Two unequal rooms joined by two doors

The hard box 0 < x < 17, 0 < y < 11 has a thin hard wall at x = 10, open for 0 < y < 1 and 5 < y < 11. Bound the lowest levels of the continuum −∇².

Bounds, including those on the lowest level's shift, are rounded outwards (lower ones down, upper ones up). Gaps, percentages and the shift come from the printed numbers.

Without the wall, the first levels are 410π²/34969 = 0.1157 and 773π²/34969 = 0.2182. With the doors shut, the first is 221π²/12100 = 0.180263. At energy E, the mode sin qy with q = mπ/11 has κ = √(q² − E), and with unit value at the wall and zero at both ends, its slope drops there by D = κ(coth 10κ + coth 7κ).

Weinstein's method lowers the levels by relaxing ψ = 0 on the wall to the single condition ∫gψ dy = 0. Take g = −1 on (1, 1.25), 2 on (1.25, 4.75) and 12 on (4.75, 5), so that G = ∫g sin qy dy = [−cos(q) + 3 cos(5q/4) + 10 cos(19q/4) − 12 cos(5q)]/q. At E = 0.159:

m | κ | D | G | G²/D ≤
1 | 0.278268i | −0.8519 | 7.9455 | −74.10
2 | 0.4090 | 0.8209 | 6.729 | 55.16
3 | 0.7584 | 1.517 | −0.263 | 0.05
4 | 1.0705 | 2.141 | −3.094 | 4.48
5 | 1.371 | 2.742 | 0.097 | 0.01
6 | 1.6666 | 3.333 | 2.078 | 1.30
7 | 1.959 | 3.918 | −0.933 | 0.23
8 | 2.2497 | 4.499 | −3.778 | 3.18
9 | 2.5393 | 5.079 | −1.671 | 0.55
10 | 2.828 | 5.656 | 1.871 | 0.62

The later terms add at most 8.45, for a total of at most −0.07. A negative total means that the constraint removes the one level below E, so λ₁ ≥ 0.159. From above, let ψ solve −∇²ψ = Eψ in each room. Across the doors it is piecewise linear, with 0 at the ends and 0 at 0.5, 2 at 5.5 and 3 at 8. Its transform is F = [−4 sin(5q) + 18/5 sin(11q/2) + 7/5 sin(8q)]/q². At E = 0.162:

m | κ | D | F | F²D ≤
1 | 0.2836i | −1.024 | 8.5667 | −75.14
2 | 0.4053 | 0.8136 | −7.701 | 48.26
3 | 0.7564 | 1.513 | 1.084 | 1.78
4 | 1.069 | 2.138 | 1.959 | 8.21
5 | 1.370 | 2.740 | −0.3416 | 0.32
6 | 1.6657 | 3.331 | −0.596 | 1.19
7 | 1.9583 | 3.917 | −0.458 | 0.83
8 | 2.249 | 4.498 | 0.552 | 1.38
9 | 2.5387 | 5.077 | 0.584 | 1.74
10 | 2.8275 | 5.655 | −0.615 | 2.14

The later terms add at most 7.70, for a total of at most −1.59. This has the sign of ∫|∇ψ|² − Eψ², so λ₁ ≤ 0.162. With several functions of each kind the sums become matrices, whose negative eigenvalues count the levels. The first row below starts afresh, with a constant g on each piece of wall and a single hat function in each door, and later rows subdivide these, most finely near the wall's tips.

functions g, ψ | λ₁ | λ₂ | λ₃ | λ₄ | λ₁'s gap/shift | time
1, 2 | 0.153 to 0.167 | 0.233 to 0.249 | 0.3789 to 0.3877 | 0.4336 to 0.4403 | 70% | 0.1 s
6, 5 | 0.1598 to 0.1615 | 0.2401 to 0.2421 | 0.3835 to 0.3861 | 0.4362 to 0.4371 | 8.5% | 0.1 s
12, 12 | 0.16020 to 0.16049 | 0.2404 to 0.2409 | 0.3837 to 0.3841 | 0.4364 to 0.4366 | 1.5% | 0.2 s
22, 27 | 0.160290 to 0.160324 | 0.2405 to 0.2407 | 0.3837 to 0.3839 | 0.4364 to 0.4366 | 0.17% | 0.3 s

The shift of λ₁ from the shut room is 0.01993 to 0.01998, and the table divides by the first. That is 31% of what removing the wall would give, with 64% of it open.